Making a bootstrap see the offset charge of a loop of three Josephson junctions

Superconducting islands 1 and 2 and the ground, 0, are joined by the junctions 1–0, 1–2 (area 0.75) and 2–0 (area 0.5). A junction of the default area, 1, has capacitance C and Josephson energy 0.5, in units of e²/2C. A further capacitance C joins 1–2. H = 4(n − g)ᵀc⁻¹(n − g) + V, where c is the capacitance matrix in units of C, nⱼ = −i ∂/∂φⱼ counts Cooper pairs, with no cut-off, the offset charges are g = (0.5, 0), and
  V = −0.5 cos φ₁ − 0.25 cos φ₂ − 0.375 cos(φ₁ − φ₂).
Bound the ground energy E₀.

Bounds, including those on the charging energy, ε and the shift, are rounded outwards (lower ones down, upper ones up). Gaps and percentages come from the printed numbers.

Here c = [2.75, −1.75; −1.75, 2.25], so the charging energy at g = 0 is 2.88n₁² + 4.48n₁n₂ + 3.52n₂². With the offsets it is 2.88n₁² + 4.48n₁n₂ + 3.52n₂² − 2.88n₁ − 2.24n₂ + 0.72. With uⱼ = exp(iφⱼ), n − g has the same commutators as n, so squares alone can't prove more than the ground energy at g = 0. But charges are integers, which makes each of these products P nonnegative:
  n₁(n₁ − 1), n₂(n₂ − 1), (n₁ + n₂)(n₁ + n₂ − 1), (n₁ − n₂)(n₁ − n₂ − 1)

Subtracting
  0.2n₁(n₁ − 1) + 2(n₁ + n₂)(n₁ + n₂ − 1)
leaves the charging energy 0.68n₁² + 0.48n₁n₂ + 1.52n₂² − 0.68n₁ − 0.24n₂ + 0.72, which is at least 0.55 for all real n. Its offset can only raise the energy, so E₀ ≥ 0.55 + min ε, where ε is the local energy of any exp F under 0.68n₁² + 0.48n₁n₂ + 1.52n₂² + V. Take
  F = 0.49 cos φ₁ + 0.16 cos φ₂ + 0.17 cos(φ₁ − φ₂)
  ∂₁F = −0.49 sin φ₁ − 0.17 sin(φ₁ − φ₂)
  ∂₂F = −0.16 sin φ₂ + 0.17 sin(φ₁ − φ₂)
  ε = −0.125944 − 0.201616 cos φ₁ − 0.043452 cos φ₂ + 0.081634 cos 2φ₁ + 0.018816 cos(φ₁ + φ₂) − 0.101416 cos(φ₁ − φ₂) + 0.019456 cos 2φ₂ + 0.036652 cos(2φ₁ − φ₂) + 0.034816 cos(φ₁ − 2φ₂) + 0.024854 cos(2φ₁ − 2φ₂)
A sum of squares proves ε ≥ −0.37, so E₀ ≥ 0.18. On the charge states (−1, 1), (0, 0), (0, 1), (1, −1), (1, 0),
  H = [3.28, −0.1875, −0.25, 0, 0; −0.1875, 0.72, −0.125, −0.1875, −0.25; −0.25, −0.125, 2, 0, −0.1875; 0, −0.1875, 0, 2, −0.125; 0, −0.25, −0.1875, −0.125, 0.72],
and the vector (0.08, 1, 0.21, 0.19, 0.97) gives E₀ ≤ 0.400.

Level L imposes ⟨O†O⟩ ≥ 0 on products of up to L of V's exponentials, or up to L − 1 and one charge, and ⟨O†PO⟩ ≥ 0 on products of up to L − 1. The duals are checked exactly. The gap is the distance to the best upper bound, relative to the shift E₀(g) − E₀(0) ≈ 0.471.

L | free moments | lower bound without P | with P | gap | seconds
1 | 20 | −0.19 | 0.19 | 0.39 | 0.03
2 | 98 | −0.0985 | 0.3708 | 0.0053 | 0.4
3 | 248 | −0.097455 | 0.373260 | 7.6×10⁻⁵ | 9

A trial state with all |nⱼ| ≤ 15 gives E₀ ≤ 0.373296. At g = 0, the last bound without P and a similar trial state put E₀(0) in [−0.097455, −0.097447], so the shift lies in [0.470707, 0.470751].

kept at level 2 (selected cases) | lower bound | part of the full gain
no P | −0.0985 | 0%
only ⟨P⟩ ≥ 0 | 0.2953 | 83.9%
only single islands' P | 0.1365 | 50.1%
only P = n₁(n₁ − 1) | 0.1365 | 50.1%
only P = n₂(n₂ − 1) | −0.0985 | 0%
only P = (n₁ + n₂)(n₁ + n₂ − 1) | 0.3510 | 95.8%
everything | 0.3708 | 100%

The last optimum without P has ⟨n⟩ = g, and its least ⟨P⟩ is ⟨(n₁ + n₂)(n₁ + n₂ − 1)⟩ = −0.23, which no integer charge allows.

As the first offset varies:

g₁ | E₀, from level 2 and a trial state
0 | [−0.09844, −0.09744]
0.1 | [−0.0726, −0.0710]
0.2 | [0.0048, 0.0069]
0.3 | [0.1284, 0.1312]
0.4 | [0.2797, 0.2823]